The N2–N3 π bond order in sydnone from energy bounds alone

Sydnone, C₂H₂N₂O₂, is the planar ring O–N–NH–CH–C(O), numbered 1 to 5 in that order, with O6 on C5. The ring atoms lie on a circle in the yz plane, with z pointing from its centre to O1 and numbers increasing from +z towards +y, and outside bonds are radial. It has O1–N2 = 1.35, N2–N3 = 1.29, N3–C4 = 1.34, C4–C5 = 1.45, C5–O1 = 1.41, C5–O6 = 1.20, N–H = 1.01 and C–H = 1.09 Å. Ĥ is the Coulomb Hamiltonian of 8 π electrons (36 more are frozen) in 6 orbitals: π₁² π₂² π₃² π₄² of Hartree–Fock (RHF) in cc-pVDZ, and the 2 virtual π combinations closest to the STO-3G space. Its rounded integrals define a finite-basis problem, not the continuum one. Energies are in mEh, with totals counted from E(RHF) = −335.411 Eh. The Fock levels are π₁ −725 (32% on O1), π₂ −573 (38% on N3), π₃ −521 (41% on O6), π₄ −320 (42% on C4), π₅ 133 (35% on N2) and π₆ 311 (52% on C5). Percentages are uncertified weights of orbitals on atoms and, below, of vectors in excitations i → a of the RHF determinant (only the largest are listed).

ψ is the lowest of 105 ¹A′ states (in Cs), and A is the N2–N3 π bond order, ½(u†v + v†u) summed over spin, for their atomic p_x orbitals u and v. Operators are projected on these states. Atomic orbitals are the valence STO-3G functions, projected on the active orbitals and Löwdin-orthogonalized. Enclose ⟨A⟩ in ψ from the concavity of the lowest energy of Ĥ + λA, using a sharp floor under the second level and these trial states, found anew at each λ in fixed orbitals: Ritz vectors in the Hartree–Fock determinant's Krylov spaces. Bounds are rounded outwards. Widths are taken from the printed bounds; other table entries, intermediate steps and diagnostics use unrounded values.

As exceptions, the worked example's bounds on ⟨A⟩, its δ, each λ* and ratios quoted in the text come from the printed numbers. The Ritz bound U is rounded up, and Temple's L down.

Shell by shell, RHF gives 2×0.2448 (π₁) + 2×0.1257 (π₂) − 2×0.0441 (π₃) + 2×0.0094 (π₄) ≈ 0.672. A's spectrum lies between A₋ = −1 and A₊ = 1. With ψ as a trial state, the lowest ¹A′ level of Ĥ + λ(A − 0.67) obeys E₀(λ) ≤ E₀(0) + λ(⟨A⟩ − 0.67). So ⟨A⟩ is enclosed by a Ritz bound U ≥ E₀(0) and Temple's L = E − σ²/(β − E) ≤ E₀(±λ), where E and σ are a trial state's mean energy and spread. β is the second level (at λ = 0, 72% π₄ → π₅) rounded down, and is proved by an untimed Cholesky factorization after lifting the lowest state. λ is in mEh.

Krylov 4 (4 functions) has U = −62.06. At λ = 100, L = −70.958 − 36.561²/(167 + 70.958) ≈ −76.58, so ⟨A⟩ ≥ 0.67 + (−76.58 + 62.06)/100 ≈ 0.52. At λ = −100, L = −58.666 − 20.262²/(200 + 58.666) ≈ −60.26, so ⟨A⟩ ≤ 0.67 + (−62.06 + 60.26)/100 ≈ 0.66.
λ | E | σ | β | L | ⟨A⟩
−500 | −89.46 | 56.6 | 224 | −99.68 | ≤ 0.75
−200 | −60.12 | 21.1 | 209 | −61.77 | ≤ 0.67
−100 | −58.67 | 20.3 | 200 | −60.26 | ≤ 0.66
−50 | −59.72 | 22.8 | 194 | −61.78 | ≤ 0.67
−20 | −60.97 | 25.0 | 190 | −63.47 | ≤ 0.75
0 | −62.06 | 26.7 | 187 | −64.94 | –
20 | −63.38 | 28.5 | 184 | −66.68 | ≥ 0.43
50 | −65.78 | 31.4 | 179 | −69.81 | ≥ 0.51
100 | −70.96 | 36.6 | 167 | −76.58 | ≥ 0.52
200 | −86.03 | 48.6 | 116 | −97.71 | ≥ 0.49
500 | −181.37 | 142 | −153 | −892.10 | ≥ −1.00

Summed over excited states, the uncertified curvature −E₀″(0) is χ = 2×0.141²/251 (72% π₄ → π₅) + 2×0.0774²/379 (43% π₄ → π₆) + 2×0.192²/428 (33% π₂ → π₅) + 2×0.123²/817 (14% π₃ π₄ → π₅ π₆) + … ≈ 0.000586. If the uncertainty δ = U − L(0) = 2.88 and χ stayed constant, ±λ would give a width of 2δ/λ + χλ, which is least, 0.12, at λ* = √(5.76/0.000586) ≈ 99. Of the actual 0.14, rounding aside, about 46% comes from curvature, 42% from the errors of L and the rest from the error of U. Upper bounds E cannot replace L: doing so at λ = ±10 would claim [0.6069, 0.6124], and miss the true 0.6036.

For each trial space, trying round λ in a range set by λ*, the excitation gap and A's spread, and with the width in units of 0.0680, the distance from RHF's 0.6716 to the uncertified true 0.6036:
trial | dimension | ms each | δ | λ* | best λ tried | lower | upper | width
RHF | 1 | <0.1 | 290 | 990 | 200, −500 | A₋ | A₊ | 29
Krylov 2 | 2 | 0.3 | 32 | 330 | ±200 | 0.20 | 0.80 | 8.8
Krylov 4 | 4 | 0.7 | 2.9 | 99 | ±100 | 0.52 | 0.66 | 2.1
Krylov 6 | 6 | 0.9 | 0.24 | 29 | ±20 | 0.584 | 0.620 | 0.53
Krylov 8 | 8 | 1 | 0.027 | 9.6 | ±10 | 0.597 | 0.610 | 0.19
Krylov 12 | 12 | 2 | 0.00013 | 0.67 | ±0.5 | 0.60318 | 0.60400 | 0.012

From Krylov 4 to Krylov 12, δ shrinks 22000-fold and the width 170-fold. The RHF value, 0.671636, is first excluded by Krylov 4, and Krylov 12 proves that correlation in this space lowers ⟨A⟩ by 0.06763 to 0.06846. Of the uncertified shift, −0.0680, changes of occupation (chiefly π₂ −0.026, π₃ −0.028, π₄ −0.093, π₅ +0.119 and π₆ +0.042) supply −0.0452. The other −0.0228 is off-diagonal, A_pq times the density matrix, with its largest terms from π₂–π₅ (2×0.123×(−0.0340) ≈ −0.0084), π₄–π₅ (2×0.150×(−0.0234) ≈ −0.0070) and π₁–π₄ (2×0.143×(−0.0176) ≈ −0.0050).